Pairing of 36 active neutrons in the orbits above ²⁰⁸Pb: quasi-spin bounds

Above a frozen core, the model keeps six levels (g9/2, i11/2, j15/2, d5/2, s1/2, g7/2) at ε = 0, 0.8, 1.4, 1.6, 2, 2.5 MeV, with room for Ω = 5, 6, 8, 3, 1, 4 time-reversed pairs. All 36 neutrons are paired (seniority 0). With p_j pairs in level j, and S₊ = Σ S_j₊ creating a pair in any state,
H = 1.6 p₂ + 2.8 p₃ + 3.2 p₄ + 4 p₅ + 5 p₆ − G S₊S₋, G = 0.05 MeV.
Bound the lowest energy E in this sector.

Bounds are rounded outwards (lower ones down, upper ones up), and the terms that go into them to the safe side. Gaps come from the printed numbers, unless stated otherwise.

The levels are quasi-spins 5/2, 3, 4, 3/2, 1/2, 2, with S_j₊S_j₋ = p_j(Ω_j − p_j + 1). The Fermi sea p = (5, 6, 7, 0, 0, 0) gives E ≤ 29.2 − 0.05·(5·1 + 6·1 + 7·2) = 27.95. The total quasi-spin is ≤ 27/2, so its Casimir gives S₊S₋ ≤ 18·10 = 180 and E ≥ 29.2 − 0.05·180 = 20.2. The state φ that attains 180 fills each level to 2/3, and has energy (2/3)·65.6 − 9 ≤ 34.734.

Schur complement. The state φ draws 18 of 27 places without replacement, so its energy variance is (18·9/26)·[224.8/27 − (65.6/27)²] ≤ 15.0961. Orthogonal to φ the quasi-spin is ≤ 25/2, so S₊S₋ ≤ 17·9 and H ≥ 29.2 − 0.05·153 = 21.55. With φ's energy rounded down, the lower root of (34.7333 − E)(21.55 − E) = 15.0961 gives E ≥ 20.490.

Pair vibrations (RPA). Close the lowest four levels, with 22 pairs and energy 41.6. Let b = S_j₋/√Ω_j above and S_j₊/√Ω_j below. Then b†b is at most the number of excitations and [b, b†] ≤ 1, so Bogoliubov's sum of squares for true bosons, if stable, still bounds H from below. Give the bosons the coupling 0.037, and bound the other 0.013 of G by the Casimir. The modes solve
5/z + 6/(z − 1.6) + 8/(z − 2.8) + 3/(z − 3.2) + 1/(4 − z) + 4/(5 − z) = 1/0.037.
At z = 3.6091 the left side is at most 1.3854 + 2.9865 + 9.8876 + 7.3332 + 2.5582 + 2.8759 < 1/0.037, so this chemical potential is stable, and the roots below that are ≤ 0.1468, 1.7845, 3.0262 and 3.6091. Their shifts from the closed levels give the zero-point energy, and the four missing pairs count at the chemical potential, so E ≥ 41.6 − 4·3.6091 − (0.1468 − 0) − (1.7845 − 1.6) − (3.0262 − 2.8) − (3.6091 − 3.2) − 0.013·180 ≥ 23.857.

Two-level pieces. Write H as a sum of five pieces, each with one step of the spectrum and a share of G, so that E is at least the sum of their minima. With q pairs above level k, a piece is tridiagonal in q, for two quasi-spins that Perron–Frobenius makes maximal.
k | piece | quasi-spins | q | lowest ≥
1 | 1.6 q − 0.0005 S₊S₋ | 5/2, 11 | 13 to 18 | 20.7324
2 | 1.2 q − 0.019 S₊S₋ | 11/2, 8 | 7 to 16 | 6.5822
3 | 0.4 q − 0.0115 S₊S₋ | 19/2, 4 | 0 to 8 | −0.6912
4 | 0.8 q − 0.0135 S₊S₋ | 11, 5/2 | 0 to 5 | −1.3541
5 | 1 q − 0.0055 S₊S₋ | 23/2, 2 | 0 to 4 | −0.6083
Piece 1 has diagonal (20.7325, 22.333, 23.9355, 25.54, 27.1465, 28.755) and off-diagonal −0.0005·(√630, √960, √1008, √816, √450). Shifted by −20.7324, its pivots are 0.000100, 0.0256, 3.19, 4.81, 6.41, 8.0 > 0.
Piece 4 has diagonal (−1.215, −0.6445, −0.02, 0.6585, 1.391, 2.1775) and off-diagonal −0.0135·(√450, √816, √1008, √960, √630). Shifted by 1.3541, its pivots are 0.139, 0.120, 0.0949, 0.0761, 0.445, 3.3 > 0.
Piece 5 has diagonal (−0.594, 0.3235, 1.263, 2.2245, 3.208) and off-diagonal −0.0055·(√432, √714, √768, √540). Shifted by 0.6083, its pivots are 0.0143, 0.0180, 0.668, 2.80, 3.8 > 0.
Summing all five, E ≥ 24.661.

Barta. No off-diagonal element of H is positive, so E is at least the least local energy Hψ/ψ of any ψ > 0. With the amplitude Π x_j^p_j on each placement of the 18 pairs, Hψ/ψ = Σ 2ε_j p_j − G[18 + (Σ p_j/x_j)(Σ (Ω_j − p_j) x_j)]. For x = 1, 0.705, 0.409, 0.253, 0.123, 0.101, the five lowest of the 839 fillings p and the highest are
(5, 6, 4, 3, 0, 0): 30.4 − 0.05·(18 + 35.1483·2.163) ≥ 25.698
(5, 6, 3, 3, 1, 0): 31.6 − 0.05·(18 + 40.8334·2.449) ≥ 25.699
(5, 6, 7, 0, 0, 0): 29.2 − 0.05·(18 + 30.6256·1.695) ≥ 25.704
(5, 6, 5, 2, 0, 0): 30 − 0.05·(18 + 33.6408·2.007) ≥ 25.724
(5, 6, 6, 1, 0, 0): 29.6 − 0.05·(18 + 32.1332·1.851) ≥ 25.726
(0, 6, 8, 3, 0, 1): 46.6 − 0.05·(18 + 49.8293·5.426) ≥ 32.181
So E ≥ 25.698.

The projected BCS state (S₁₊ + 0.54 S₂₊ + 0.22 S₃₊ + 0.14 S₄₊ + 0.062 S₅₊ + 0.034 S₆₊)¹⁸|0⟩/18! has a squared norm of about 6.19×10⁻¹¹, the t¹⁸ coefficient of (1 + t)⁵ (1 + 0.2916 t)⁶ (1 + 0.0484 t)⁸ (1 + 0.0196 t)³ (1 + 0.003844 t) (1 + 0.001156 t)⁴. It has ⟨p⟩ ≈ 4.91, 5.64, 5.68, 1.44, 0.140, 0.183 and, from unrounded values, Σ 2ε_j⟨p_j⟩ ≤ 31.02301 and ⟨S₊S₋⟩ ≥ 90.45483, so E ≤ 31.02301 − 0.05·90.45483 ≤ 26.5003. Barta's least and greatest local energies Hψ/ψ for a converged ψ > 0 (839 components, 50 ms) give 26.4871 ≤ E ≤ 26.4872, with ⟨p⟩ ≈ 4.91, 5.66, 5.69, 1.40, 0.143, 0.192. That upper bound is a gain of 1.4628 MeV on the sea, of which this projected state misses 0.90%.

The column G = 0.05 gives the gap from each lower bound above to 26.4872, as a share of that gain. The other two use their own gains, and retuned, unrounded bounds.
method | G = 0.0125 | G = 0.05 | G = 0.2 | time
Casimir | 3968% | 430% | 62% | <1 ms
Schur | 5346% | 410% | 41% | <1 ms
bosons | 87% | 180% | 42% | 0.2 s
two-level pieces | 803% | 125% | 9.4% | 0.3 s
Barta | 261% | 54% | 4.0% | 80 ms